Boundary terms in a cluster bound for the t–J model on a chain with four-rings and five sites per cell at n = 1/2

Spin-½ electrons move on an infinite one-dimensional lattice with sites A, B, C, D and E in each cell, and the operators c are projected so that no site is doubly occupied. Each cell's bonds, with the far end's cell offset in brackets, are of four types:
  α: A–B, A–C(1)
  β: B–D, C–D
  γ: B–E, C–E
  δ: B–E(1), E–C(1)
Coordination numbers are 2 for A and D, and 4 for B, C and E.

  H = Σ_bonds [−t T_ij + J(S_i·S_j − (1/4) n_i n_j)],

with T_ij = Σ_σ (c†_iσ c_jσ + h.c.), n_i = n_i↑ + n_i↓ and S_i the spin at i. Here t = 1 and J = 0.4. There are n = 1/2 electrons per site, or 5/2 per cell, and e is the ground-state energy per site.

Take the cluster A0 B0 C0 D0 E0 C1 D1 E1, with sites numbered 1 to 8 in that order. Sites are named by position, so B1 is site B of cell 1. Which equalities between the means of equivalent operators raise its lower bound on e most, starting from equal weights?

Bounds are rounded outwards (lower ones down, upper ones up). Gaps and percentages come from the printed numbers.

Averaging a ground state over the lattice's symmetries keeps its energy and gives equivalent terms equal means. The equivalent sites are B ~ C. So if a cluster operator h has the same total coefficient, for each type of term, as one cell of H − μ Σ n_i, then 5e − 2.5μ = ⟨h⟩, which is at least the lowest level λ of h over all sectors of particle number and Sᶻ. Each bound has its own best μ, and a cluster's means refer to a mixture of the lowest states of h with the right density. The cluster has the bonds α 12 16, β 24 34 67, γ 25 35 68, δ 28 56. Equal weights give
  h = −(T_12 + T_16 + T_28 + T_56) − (2/3)(T_24 + T_25 + T_34 + T_35 + T_67 + T_68) + 0.4(S_1·S_2 + S_1·S_6 + S_2·S_8 + S_5·S_6) − 0.1(n_1 n_2 + n_1 n_6 + n_2 n_8 + n_5 n_6) + (4/15)(S_2·S_4 + S_2·S_5 + S_3·S_4 + S_3·S_5 + S_6·S_7 + S_6·S_8) − (1/15)(n_2 n_4 + n_2 n_5 + n_3 n_4 + n_3 n_5 + n_6 n_7 + n_6 n_8) − μ[n_1 + (2/3)(n_2 + n_3 + n_6) + 0.5(n_4 + n_5 + n_7 + n_8)],
and e ≥ −0.9422 at μ ≈ 0.10. The largest sector has 560 states. Some of the means that should agree are (uncertified)
  T_12 0.560, T_16 0.614;
  S_1·S_2 −0.063, S_1·S_6 −0.100;
  T_24 0.406, T_34 0.668, T_67 0.552;
  S_2·S_4 −0.014, S_3·S_4 −0.141, S_6·S_7 −0.054;
  n_2 n_4 0.216, n_3 n_4 0.191, n_6 n_7 0.270;
  T_25 0.517, T_35 0.575, T_68 0.539;
  S_2·S_5 −0.105, S_3·S_5 −0.034, S_6·S_8 −0.086;
  n_2 n_5 0.177, n_3 n_5 0.171, n_6 n_8 0.145;
  T_28 0.600, T_56 0.423;
  S_2·S_8 −0.050, S_5·S_6 −0.011;
  n_2 n_8 0.111, n_5 n_6 0.185;
  n_2 0.497, n_3 0.572, n_6 0.512;
  n_4 0.519, n_7 0.661;
  n_5 0.443, n_8 0.379.

Upper bounds come from trial states. Uncorrelated sites, filled at random, have energy −0.04. A Fermi sea with one fixed spin direction on each site (a net spin of 0.25 per site) gives e ≤ −0.6831. Matrix-product states of bond dimension 16, 40 and 100 give e ≤ −0.8464, −0.8571 and −0.8591. A gap is the distance from a lower bound to −0.8591, relative to the energy −0.04 + 0.8591 = 0.8191 gained over the uncorrelated sites.

If operators F and G are equivalent in the lattice, a multiple of F − G may be added to h, and the best one forces ⟨F⟩ = ⟨G⟩. We write S_ij = ½ c†_i σ c_j + h.c. (σ being the Pauli matrices). For the five types of operator whose means disagree most, among simple ones on up to three orbitals, imposing just the most violated relation gives
  T_17 − T_14, with mean 0.353: e ≥ −0.9392;
  T_34 − T_24, with mean 0.262: e ≥ −0.9389;
  T_48 − T_57, with mean 0.225: e ≥ −0.9406;
  n_6 T_17 − n_2 T_14, with mean 0.225: e ≥ −0.9392;
  T_18 − T_15, with mean 0.211: e ≥ −0.9373.
Each step below makes such trials and keeps the best, reoptimizing all coefficients. An arrow is a translation, and ~ another symmetry.
step | F | G | their sites | ⟨F⟩, ⟨G⟩ before | both after | lower bound | its rise as a share of the starting gap
1 | T_18 | T_15 | A0 E1 ~ A0 E0 | 0.555, 0.344 | 0.486 | −0.9373 | 5.9%
2 | T_34 | T_24 | C0 D0 ~ B0 D0 | 0.749, 0.360 | 0.504 | −0.9304 | 8.3%
3 | S_2·S_34 | S_3·S_24 | B0 C0 D0 ~ C0 B0 D0 | −0.048, −0.210 | −0.017 | −0.9239 | 7.8%
4 | T_35 | T_25 | C0 E0 ~ B0 E0 | 0.598, 0.362 | 0.477 | −0.9196 | 5.2%
5 | n_7 T_45 | n_4 T_78 | D1 D0 E0 ~ D0 D1 E1 | 0.221, 0.079 | 0.176 | −0.9182 | 1.7%
6 | n_3 | n_2 | C0 ~ B0 | 0.632, 0.516 | 0.536 | −0.9166 | 1.9%
7 | T_17 | T_14 | A0 D1 ~ A0 D0 | 0.322, 0.022 | 0.172 | −0.9152 | 1.7%
8 | S_3·S_45 | S_6·S_78 | C0 D0 E0 → C1 D1 E1 | −0.058, −0.168 | −0.111 | −0.9106 | 5.5%
9 | S_7·S_68 | S_4·S_35 | D1 C1 E1 → D0 C0 E0 | −0.069, −0.133 | −0.093 | −0.9097 | 1.1%
10 | S_3·S_5 | S_6·S_8 | C0 E0 → C1 E1 | −0.028, −0.069 | −0.043 | −0.9084 | 1.6%
11 | n_6 T_27 | n_2 T_46 | C1 B0 D1 ~ B0 D0 C1 | −0.060, −0.101 | −0.080 | −0.9080 | 0.5%
12 | n_2 n_7 | n_4 n_6 | B0 D1 ~ D0 C1 | 0.304, 0.267 | 0.282 | −0.9078 | 0.2%

Steps 1, 3, 5, 7, 8, 9, 11 and 12 bring in operators that h did not contain. Rounded to three decimals, the final certificate, at μ = 0.055, adds to h
  0.086(T_18 − T_15) + 0.356(T_34 − T_24) + 0.082(S_2·S_34 − S_3·S_24) + 0.259(T_35 − T_25) + 0.133(n_7 T_45 − n_4 T_78) + 0.249(n_3 − n_2) + 0.088(T_17 − T_14) + 0.361(S_3·S_45 − S_6·S_78) + 0.217(S_7·S_68 − S_4·S_35) + 0.334(S_3·S_5 − S_6·S_8) + 0.125(n_6 T_27 − n_2 T_46) + 0.063(n_2 n_7 − n_4 n_6).
With 0, 1, 2, … electrons the lowest levels are about 0.00, −2.61, −4.32, −4.62, −4.676, −4.676, −4.48, −3.74, −2.39. The proved minimum gives e ≥ [−4.6761 + 0.055 × 2.5]/5 ≥ −0.9078.

Optimizing the weights of H's terms imposes 22 relations and gives −0.9155. Whole families add to that:
family | more relations | lower bound | share of that gap closed
+ n_k T_ij | 56 | −0.9055 | 18%
+ S_k·S_ij | 56 | −0.9056 | 18%
+ n_k S_i·S_j | 56 | −0.9071 | 15%
+ T_ij | 5 | −0.9090 | 12%
+ S_i·S_j | 5 | −0.9109 | 8.2%
+ n_k n_i n_j | 17 | −0.9131 | 4.3%
+ n_i n_j | 5 | −0.9145 | 1.8%
+ the families on up to two orbitals together | 15 | −0.9080 | 13%
The single families' largest mismatches at the optimized weights are n_7 T_45 0.239 against n_4 T_78 0.017; S_8·S_67 −0.011 against S_5·S_24 −0.079; n_4 S_7·S_8 0.001 against n_7 S_4·S_5 −0.039; T_45 0.288 against T_78 0.007; S_1·S_5 −0.049 against S_1·S_8 −0.120; n_3 n_4 n_5 0.069 against n_6 n_7 n_8 0.052; n_4 n_8 0.225 against n_5 n_7 0.207.

Result: −0.9055 ≤ e ≤ −0.8591, a gap of 5.7%. The lower bound comes from adding the family n_k T_ij, by a separate certificate that is not shown. The best mean-field energy found, −0.6831, is too high by 0.1760 to 0.2224.